The dipole polarizability of a well with a hard wall, in two dimensions

One particle moves in the 2D continuum with H = −½∇² + V and V = 40r²/(1 − r²)² − 10/(1 − r²) for r < 1, with a hard wall at r = 1. The positive function ψ = (1 − r²)⁵ solves Hψ = Eψ with E = 0, and so is the ground state. For W = r cos φ, bound α = 2⟨Wψ|(H − E)⁻¹|Wψ⟩/⟨ψ|ψ⟩ from both sides, using only averages in ψ. Bounds are rounded outwards. Widths are taken from the printed bounds; other table entries, intermediate steps and diagnostics use unrounded values.

As an exception, percentages come from the printed numbers.

The density ψ² has ⟨r²⟩ = 1/12 and ⟨r⁴⟩ = 1/78. With u = rψ′/ψ, ⟨u²⟩ = 20/9, ⟨u²r²⟩ = 5/9 and ⟨u²r⁴⟩ = 20/117, and by parts ⟨2urᵏ⟩ = −(k + 2)⟨rᵏ⟩. The angular factor Y = cos φ has mean square 1/2, and −r²∇²Y = Y.

For a trial response Fψ, the energy above E is ½⟨|∇F|²⟩, so Hylleraas's principle reads α ≥ ⟨4FW − |∇F|²⟩. With F = f(r)Y this is (1/2)⟨4fr − f′² − f²/r²⟩. The best multiple of r gives Kirkwood's α ≥ (1/2)×(1/6)²/2 = 1/144 ≈ 0.006944. Adding r³ gives the matrix [2, 1/3; 1/3, 5/39] and source v = (1/6, 1/39), so f = 3r/34 − r³/34 and α ≥ (1/2)×(37/2652) = 37/5304 ≈ 0.0069758.

From above, take any flow J that carries the induced charge, −∇·(ψ²J) = 2ψ²W. Then ⟨4FW − |∇F|²⟩ = ⟨|J|² − |J − ∇F|²⟩, so α ≤ ⟨|J|²⟩ (Thomson's principle), with no need for a gap. For J = aY r̂ + br∇Y, any a(r) fixes b = 2r² + ra′ + (1 + 2u)a, and α ≤ (1/2)⟨a² + b²⟩. A purely angular flow gives α ≤ 2⟨r⁴⟩ = 1/39 ≈ 0.02565. For a = c, the bound is (1/2)[2/39 − 2×(1/2)c + Bc²], with B = 4×(20/9) − 2 = 62/9. At c = 9/124 it is α ≤ 145/19344 ≈ 0.007496. Two terms have B = [62/9, 11/9; 11/9, 41/117] and the source 3v, so a = 3/34 − 3r²/34 and α ≤ 37/5304 ≈ 0.0069759.

With n terms on each side (powers 1, 3, 5, 7, … in f, and one lower in a):
n | ms | α ≥ | α ≤ | width/α
1 | 1 | 0.00694 | 0.00750 | 8.0%
2 | 2 | 37/5304 | 37/5304 | 0

The bounds meet, so J = ∇F and α is exact. Kirkwood's value, 1/144, is 0.45% too low. Read backwards with the last row, Unsöld's α ≤ 2⟨W²⟩/Δ limits the gap Δ from E to this channel's spectrum to at most 11.95.